Diffusion coefficient of a lattice gas whose particles have two internal states

Each site of an infinite chain is empty (0) or holds one particle, in state X or Y. Strings of adjacent sites change at these rates, which add where two rules make the same change:
X0 ⇌ 0X: 1 both ways
XY ⇌ YX: 2 both ways
X ⇌ Y: 1/2 forward, 3/2 back
XY ⇌ YY: 1 forward, 3 back
YX ⇌ YY: 1 forward, 3 back
In equilibrium the sites are independent, and 0, X, Y have probabilities 3/7, 3/7, 1/7. Particles are conserved, so there is no gap: if nothing else is conserved, hydrodynamics predicts that a wave of small wave number k relaxes at the rate Dk². Bound the Green–Kubo coefficient D.

Bounds are rounded outwards (lower ones down, upper ones up). Percentages come from the printed bounds, and the one after “at least” is rounded down.

The density is 4/7, and the particle number's variance per site is χ = 12/49. By the Varadhan–Spohn formula, Dχ is the infimum of ΣPc(d + δG)². The sum is over the forward moves, of probability P, rate c and particle displacement d, and δG is the change in any weighted count G of local patterns. G = 0 gives Dχ ≤ (9/49) = 9/49, so D ≤ 3/4.

Upper bounds. Let N count a pattern, with * for any site. Scaling one count optimally removes b²/A, where b = ΣPc·d·δG and A = ΣPc·δG². For G = N(XY) − N(YX), the flux Pc splits by (d, δG), apart from (0, 0), as (0, −2): 54/2401, (0, −1): 333/2401, (0, 1): 27/343, (1, 0): 324/2401, (1, 1): 108/2401, (1, 2): 9/2401. The distinct gains from a pattern of up to 3 sites that contains no 0, alone or less its mirror image:
G | b | A | D ≤
N(XY) | 9/343 | 561/2401 | 0.7380
N(XXY) | 27/2401 | 0.1133 | 0.7455
N(XYY) | 9/2401 | 0.1073 | 0.7495
N(XY) − N(YX) | 18/343 | 18/49 | 0.7194
N(XXY) − N(YXX) | 54/2401 | 0.1751 | 0.7383
N(XYY) − N(YYX) | 18/2401 | 0.1130 | 0.7480
Together, N(XY) − N(YX) and N(XXY) − N(YXX) have A = [[6174,1134], [1134,2943]]/16807 and b = (18/343, 54/2401). The weights −A⁻¹b = (−91/709, −56/709) remove b·A⁻¹b, and give D ≤ 0.7153.

Lower bounds. Take other reversible rates a, of either sign, on the same moves, such that forward minus backward rates in a window equal h(window less its last site) − h(window less its first). Then ΣPa·δG = 0 for every G, and Cauchy–Schwarz gives Dχ ≥ (ΣPad)²/Σ(Pa²/c).
With each rule padded to 2 sites (an odd extra site goes on the right), take a = 4 for X0→0X (c = 1), 3 for XY→YX (c = 2), 1 for XY→YY (c = 3/2), −1 for YX→YY (c = 1), and otherwise 0. Here c counts only the rules as padded. Then h = 4[X], where brackets test a pattern. So Dχ ≥ (36/49)²/(325/98), and D ≥ 216/325.
With each rule padded to 3 sites (an odd extra site goes on the right), take a = 8 for X00→0X0 (c = 1), 8 for X0X→0XX (c = 1), 8 for X0Y→0XY (c = 1), 3 for XY0→YX0 (c = 2), 3 for XYX→YXX (c = 2), 3 for XYY→YXY (c = 2), 1 for 0XX→0YX (c = 1/2), 1 for 0XY→0YY (c = 1/2), −1 for XX0→XY0 (c = 1/2), −2 for YX0→YY0 (c = 3/2), −1 for YXX→YYX (c = 3/2), −1 for YXY→YYY (c = 3/2), 1 for XY0→YY0 (c = 1), 1 for XYX→YYX (c = 1), 1 for XYY→YYY (c = 1), and otherwise 0. Here c counts only the rules as padded. Then h = 8[X*] − [XX] − [XY] + 3[YX] + 3[YY]. So Dχ ≥ (72/49)²/(8611/686), and D ≥ 0.7023.

Optimizing over all patterns, or all such rates, within a window:
sites | independent choices of a | D ≥ | D ≤ | seconds
2 | 2 | 0.6647 | 0.7194 | <0.01
3 | 6 | 0.7028 | 0.7150 | 0.01
4 | 19 | 0.7083 | 0.71422 | 0.07
5 | 55 | 0.7126 | 0.71412 | 0.8
6 | 168 | 0.71340 | – | 1

So 0.71340 ≤ D ≤ 0.71412, a width of 0.10% of the upper bound. The uncorrelated estimate G = 0 is too high by at least 5.0%. With the same rates at other densities (a on 5 sites, G on 4):
density | bound from G = 0 | D ≥ | D ≤
4/31 | 0.7500 | 0.7433 | 0.7434
4/13 | 0.7500 | 0.7325 | 0.7330
4/5 | 0.7500 | 0.6895 | 0.6939
12/13 | 0.7500 | 0.6739 | 0.6809